An acceptor in a spherical valence band without spin–orbit coupling in an exchange field

The Luttinger parameters are γ₁ = 1 and γ₂ = γ₃ = 0.2. With spin-1 matrices J, in effective atomic units, H = 0.9p² − 0.6(p·J)² − J_z − 1/r. Enclose E, the lowest level with F_z = L_z + J_z = 1 and even parity, in the 3D continuum.

Bounds are rounded outwards (lower ones down, upper ones up). Gaps and percentages come from the printed numbers.

The bands' inverse masses are 0.6 and 1.8. At p = 0 the states J_z = 1, 0, −1 have energies −1, 0 and 1, so the lowest edge is E₀ = −1. The kinetic energy is ½p·Gp for a 9×9 matrix G, whose symmetric choice has eigenvalues 0 (×3), 1.2 (×5) and 3. The momenta commute, so 0.6iε_abc J_c can be added to G_ab for free, which makes them 0.6 (×8) and 4.2.

The kinetic energy is at least 0.3p², and the sector's lowest Coulomb level has n = 1, so E ≥ −1/(2·0.6·1²) − 1 ≥ −1.8334. From above, the trial function e^(−λr) with nℓ, m, spin = 1s, 0, 1 has ⟨H⟩ = 0.5λ² − λ − 1, and λ = 1 gives E ≤ −1.5.

To prove E ≥ ε, show that H − ε has no negative eigenvalue. For a share t of the kinetic energy, write H − ε = [t(p² + λ²)/2 − 1/r] + W. The bracket is diagonal in the Sturmians, which are Coulomb functions with the common exponent λ and ⟨1/r⟩ = 1. Its entries are tλn − 1, with n = radial nodes + ℓ + 1, so only the first few are negative. W is a sum of squares ‖Xψ‖². Projecting each Xψ on a few Sturmians can only lower it, and leaves a finite matrix (Bazley–Fox).

Take t = 0.59, λ = 1.5 and ε = −1.6638, so that W = ½p·(G − 0.59)p + diag(0.00005, 1.00005, 2.00005). Drop the last term, which is positive. Let c₁ to c₁₀ be ψ's coefficients on (nℓ, m, spin) = (1s, 0, 1), (2s, 0, 1), (3s, 0, 1), (3d, 2, −1), (3d, 1, 0), (3d, 0, 1), (4s, 0, 1), (4d, 2, −1), (4d, 1, 0), (4d, 0, 1). The bracket is nonnegative on all others, and on these it gives
  −0.115c₁² + 0.77c₂² + 1.655c₃² + 1.655c₄² + 1.655c₅² + 1.655c₆² + 2.54c₇² + 2.54c₈² + 2.54c₉² + 2.54c₁₀².
Projected on n ≤ 3, the term in p·(G − t)p adds
  0.2768(c₁ + (√2/3)c₂ − (√3/3)c₃ + (80/41)c₄ − (40√2/41)c₅ + (40√6/123)c₆ − (1/3)c₇ + (40√6/123)c₈ − (40√3/123)c₉ + (40/123)c₁₀)²
  + 0.3075(c₂ − (√2/2)c₇ + (40√3/41)c₈ − (20√6/41)c₉ + (20√2/41)c₁₀)²
  + 0.03534(c₄ − 0.5270c₅ + 0.3043c₆ + (√6/6)c₈ − 0.2152c₉ + 0.1242c₁₀)²
  + 0.01235(c₅ − 0.1567c₆ + (√6/6)c₉ − 0.06399c₁₀)²
  + 0.009814(c₆ + (√6/6)c₁₀)²
  + 0.02945(c₈ − 0.5270c₉ + 0.3043c₁₀)²
  + 0.01030(c₉ − 0.1567c₁₀)²
  + 0.008179(c₁₀)².
The sum has the diagonal 0.162, 1.14, 1.75, 2.74, 2.20, 1.84, 2.72, 3.63, 3.09, 2.73. Eliminating c₁₀ down to c₁ gives the pivots 2.73, 3.05, 3.39, 2.65, 1.83, 2.12, 2.38, 1.70, 0.970, 0.012. With no negative pivots, E ≥ −1.6638.

Now every square is projected on n ≤ N + 1 and ℓ ≤ max ℓ + 1. The upper bound is Rayleigh–Ritz's on n ≤ N, with its own λ, and both are checked in interval arithmetic.
N | max ℓ | functions | λ | t | lower | upper | gap/binding | seconds, given λ
1 | 0 | 1 | 1.5 | 0.58 | −1.661 | −1.500 | 0.28 | 0.08
2 | 1 | 2 | 1.4 | 0.59 | −1.604 | −1.500 | 0.18 | 0.08
3 | 2 | 6 | 1.4 | 0.59 | −1.5895 | −1.5708 | 0.032 | 0.08
5 | 4 | 17 | 1.4 | 0.59 | −1.5831 | −1.5788 | 0.0074 | 0.09
7 | 5 | 31 | 1.4 | 0.59 | −1.5816 | −1.57997 | 0.0028 | 0.1
10 | 6 | 64 | 1.4 | 0.59 | −1.58083 | −1.58023 | 0.0010 | 0.1
14 | 7 | 104 | 1.4 | 0.59 | −1.58054 | −1.580304 | 4.1e-4 | 0.1
20 | 8 | 200 | 1.4 | 0.59 | −1.580406 | −1.580322 | 1.4e-4 | 0.3
28 | 10 | 358 | 1.4 | 0.59 | −1.580357 | −1.580324 | 5.7e-5 | 0.5
40 | 13 | 634 | 1.4 | 0.59 | −1.580337 | −1.580325 | 2.1e-5 | 1
The binding energy obeys 0.580325 ≤ E₀ − E ≤ 0.580337, and relative gaps use its lower end. The earlier lower bounds fall short of the best upper one by 44% (heaviest mass) and 14% (the worked projection).

Keeping only the lowest angular momenta, at N = 20 and the same λ, with t searched afresh:
max ℓ | its weight in ψ at N = 40 (uncertified) | lower | upper
0 | 0.9673 | −1.641 | −1.499
2 | 0.0326 | −1.58046 | −1.580250
4 | 3.6e-5 | −1.580406 | −1.580322
6 | 3.2e-8 | −1.580406 | −1.580322

The best Ritz function's moments (uncertified), with the first trial's in brackets, are ⟨1/r⟩ ≈ 1.21 (1.00), ⟨r⟩ ≈ 1.27 (1.50), ⟨p²⟩ ≈ 1.59 (1.00), ⟨J_z⟩ ≈ 0.974 (1.00) and ⟨J_z²⟩ ≈ 0.990 (1.00).

Varying the coefficient of −J_z:
coefficient of −J_z | E₀ | binding at least | at most
0 | 0 | 0.63413 | 0.63418
0.5 | −0.5 | 0.59765 | 0.59770
1 | −1 | 0.58032 | 0.58034
2 | −2 | 0.56248 | 0.56252
4 | −4 | 0.54707 | 0.54712

The sector's lowest level of H + gJ_z is concave in g, and its slope is the mean ⟨J_z⟩. So the chords between lower bounds at ±g and E ≤ −1.580325 enclose that mean.
g | lower at g | lower at −g | mean ≥ | ≤
0.3 | −1.289524 | −1.873467 | 0.9693 | 0.9772
0.03 | −1.551134 | −1.609564 | 0.9730 | 0.9747
0.003 | −1.577416 | −1.583259 | 0.9696 | 0.9780